Handy–Bessis bounds for the potential −0.5/r − 4r + r² (three dimensions, ℓ = 3)

A particle in three dimensions has H = ½p² + V(r), with V = −0.5/r − 4r + r² and ħ = m = 1. Its angular momentum is ℓ = 3. Bound the lowest level of this sector, E₀.

Bounds, including derived ones, are rounded outwards (lower ones down, upper ones up). Widths and widening factors come from the printed numbers.

The reduced radial function u obeys −0.5u″ + Uu = Eu, with U = 6r⁻² − 0.5r⁻¹ − 4r + r², and vanishes at the origin like r⁴. The lowest state has no node, so μₜ = ∫rᵗ Gu dr, with G = r⁴, are the moments of a positive measure. For a test function Gh, (H − E)Gh = GR with
  R = −0.5h″ − 4r⁻¹h′ + (r² − 4r − 0.5r⁻¹ − E)h.
At E = E₀, ∫GRu dr = 0. Taking h = rᵗ gives
  μₜ₊₂ − 4μₜ₊₁ − Eμₜ − 0.5μₜ₋₁ − 0.5t(t + 7)μₜ₋₂ = 0
With μ₀ = 1, in terms of E, μ₁ and μ₋₁,
  μ₂ = E + 4μ₁ + 0.5μ₋₁
  μ₃ = 0.5 + 4E + 16μ₁ + Eμ₁ + 6μ₋₁
  μ₄ = 11 + 16E + E² + 64.5μ₁ + 8Eμ₁ + 24μ₋₁ + 0.5Eμ₋₁
  μ₅ = 44 + 65E + 8E² + 275μ₁ + 48Eμ₁ + E²μ₁ + 96.25μ₋₁ + 8Eμ₋₁

Their Hankel matrix must be positive, also when weighted by r⁻¹. For instance,
  μ₂ − μ₁² = E + 4μ₁ + 0.5μ₋₁ − μ₁² ≥ 0
  μ₁μ₃ − μ₂² = −E² + 0.5μ₁ − 4Eμ₁ − Eμ₋₁ + Eμ₁² + 2μ₁μ₋₁ − 0.25μ₋₁² ≥ 0
Where that fails, some h has R > 0, which the integral above forbids at E₀. At E = −2.7,
  h = r² − 8r + 16.43
  h′ = 2r − 8
  h″ = 2
  R = r⁴ − 12r³ + 51.13r² − 87.82r + 39.361 + 23.785r⁻¹
R is positive for r > 0, with minimum 0.063 at r ≈ 2.12. As h > 0 too, the local energy E + R/h exceeds E, and E₀ > −2.7 (Barta).
At E = −2.03,
  h = r⁶ − 24r⁵ + 233r⁴ − 1156r³ + 3014r² − 3688r + 1343.2
  h′ = 6r⁵ − 120r⁴ + 932r³ − 3468r² + 6028r − 3688
  h″ = 30r⁴ − 480r³ + 2796r² − 6936r + 6028
  R = r⁸ − 28r⁷ + 331.03r⁶ − 2137.22r⁵ + 8083.99r⁴ − 17487.18r³ + 17665.62r² + 2973.56r − 22555.304 + 14080.4r⁻¹
R is positive for r > 0, with minimum 0.16 at r ≈ 3.01. Here h changes sign at r ≈ 0.595 and 4.11. Kept only where h < 0, so that hR < 0, the test function is a trial state of energy below E, so E₀ < −2.03.
The table has the best bounds found as more moments are used, each with an exactly checked h. Diagonalization guides the search for E. The interval's width is relative to the first excitation energy in this sector, E₁ − E₀ ≈ 1.83.

moments up to | matrix size | E₀ | width | seconds
r² | 2 | none | — | 0.01
r⁴ | 3 | ≥ −2.65 | — | 0.02
r⁶ | 4 | [−2.32, −0.75] | 0.86 | 0.04
r⁸ | 5 | [−2.26, −2.05] | 0.11 | 0.04
r¹⁰ | 6 | [−2.124, −2.05] | 0.040 | 0.04
r¹² | 7 | [−2.119, −2.101] | 0.0098 | 0.05
r¹⁴ | 8 | [−2.1113, −2.1072] | 0.0022 | 0.06
r¹⁶ | 9 | [−2.10900, −2.1082] | 4.4×10⁻⁴ | 0.07
r²⁰ | 11 | [−2.108821, −2.108775] | 2.5×10⁻⁵ | 0.1
r²⁴ | 13 | [−2.1088076, −2.1088060] | 8.7×10⁻⁷ | 0.2
r²⁸ | 15 | [−2.10880661, −2.10880652] | 4.9×10⁻⁸ | 0.2

With moments up to r¹⁰: leaving out the matrix weighted by r⁻¹ widens the interval to [−2.20, 3.68], by a factor of 79. Any positive factor may multiply both the measure and the test function, which changes the recursion. With moments up to r¹⁰, and factors scaled to the diagonalized state's size:

factor | E₀ | width
exp(−0.7r) | [−2.134, −2.095] | 0.021
exp(−2r) | [−2.116, −2.094] | 0.012
exp(−5r) | [−2.154, −2.059] | 0.052
exp(−0.14r²) | [−2.117, −2.1061] | 0.0060
exp(−0.4r²) | [−2.10904, −2.108758] | 1.5×10⁻⁴
exp(−r²) | ≤ −1.99 | —

With the factor exp(−0.4r²),
  R = −0.5h″ + (0.8r − 4r⁻¹)h′ + (0.68r² − 4r + 3.6 − 0.5r⁻¹ − E)h
  0.68μₜ₊₂ − 4μₜ₊₁ + [0.4(2t + 9) − E]μₜ − 0.5μₜ₋₁ − 0.5t(t + 7)μₜ₋₂ = 0
At E = −2.14,
  h = r⁴ − 14r³ + 60r² − 70r + 69.5
  h′ = 4r³ − 42r² + 120r − 70
  h″ = 12r² − 84r + 120
  R = 0.68r⁶ − 13.52r⁵ + 105.74r⁴ − 402.06r³ + 752.66r² − 555.8r − 106.07 + 245.25r⁻¹
R is positive for r > 0, with minimum 0.18 at r ≈ 2.70. Also h > 0, so E₀ > −2.14.
At E = −2.09,
  h = r⁴ − 21r² − 40
  h′ = 4r³ − 42r
  h″ = 12r² − 42
  R = 0.68r⁶ − 4r⁵ − 5.39r⁴ + 83.5r³ − 202.29r² + 170.5r − 38.6 + 20r⁻¹
R is positive for r > 0, with minimum 0.28 at r ≈ 2.15. Here h changes sign at r ≈ 4.77, so E₀ < −2.09.

moments up to | E₀ with this factor | width | seconds
r² | none | — | 0.008
r⁴ | [−2.29, −1.93] | 0.20 | 0.02
r⁶ | [−2.130, −2.095] | 0.019 | 0.02
r⁸ | [−2.1099, −2.1063] | 0.0020 | 0.03
r¹⁰ | [−2.10904, −2.108758] | 1.5×10⁻⁴ | 0.04
r¹² | [−2.1088100, −2.108785] | 1.4×10⁻⁵ | 0.04
r¹⁴ | [−2.1088081, −2.10880638] | 9.4×10⁻⁷ | 0.04
r¹⁶ | [−2.10880656, −2.10880640] | 8.7×10⁻⁸ | 0.06

Together, these bounds put E₀ in [−2.10880656, −2.10880652].

Perturbation theory about the Coulomb potential −8/r, whose lowest state is r⁴ exp(−2r), multiplies that state by 1 + h₁ + h₂ + …, with
  h₁ = (45r + 9r² − 4r³)/24
  h₂ = (19575r² + 6840r³ − 2790r⁴ − 576r⁵ + 160r⁶)/11520
Its partial sums, of the terms as rounded, compare with the best bounds on E₀ as follows.

order | energy term | sum | (sum − nearer bound)/(E₁ − E₀)
0 and 1 | −1.625 | −1.625 | 0.26
2 | −315/256 ≈ −1.230 | −2.855 | −0.41
3 | 15255/4096 ≈ 3.724 | 0.869 | 1.6
4 | ≈ −36.541 | −35.672 | −18

Let E* be the lowest level for ℓ = 4. With test functions r⁵ exp(−0.4r²) h,
  R = −0.5h″ + (0.8r − 5r⁻¹)h′ + (0.68r² − 4r + 4.4 − 0.5r⁻¹ − E)h
  0.68μₜ₊₂ − 4μₜ₊₁ + [0.4(2t + 11) − E]μₜ − 0.5μₜ₋₁ − 0.5t(t + 9)μₜ₋₂ = 0
  μ₂ = (−220 + 50E + 200μ₁ + 25μ₋₁)/34
  μ₃ = (−21575 + 5000E + 15580μ₁ + 850Eμ₁ + 6750μ₋₁)/578
  μ₄ = (−1437550 + 279000E + 21250E² + 1055225μ₁ + 170000Eμ₁ + 611250μ₋₁ + 10625Eμ₋₁)/9826
At E = −1.43,
  h = r⁴ − 13.3r³ + 55r² − 75r + 70.2
  h′ = 4r³ − 39.9r² + 110r − 75
  h″ = 12r² − 79.8r + 110
  R = 0.68r⁶ − 13.044r⁵ + 99.63r⁴ − 380.959r³ + 737.036r² − 566.15r − 158.234 + 339.9r⁻¹
R is positive for r > 0, with minimum 0.047 at r ≈ 2.88. Also h > 0, so E* > −1.43.
At E = −1.3,
  h = r² − 6.3r + 5
  h′ = 2r − 6.3
  h″ = 2
  R = 0.68r⁴ − 8.284r³ + 35.9r² − 61.45r + 20.65 + 29r⁻¹
R is positive for r > 0, with minimum 0.070 at r ≈ 2.33. Here h changes sign at r ≈ 0.931 and 5.37, so E* < −1.3.
Moments up to r¹⁶ put E* in [−1.41658941, −1.41658928], and E* − E₀ in [0.69221711, 0.69221728].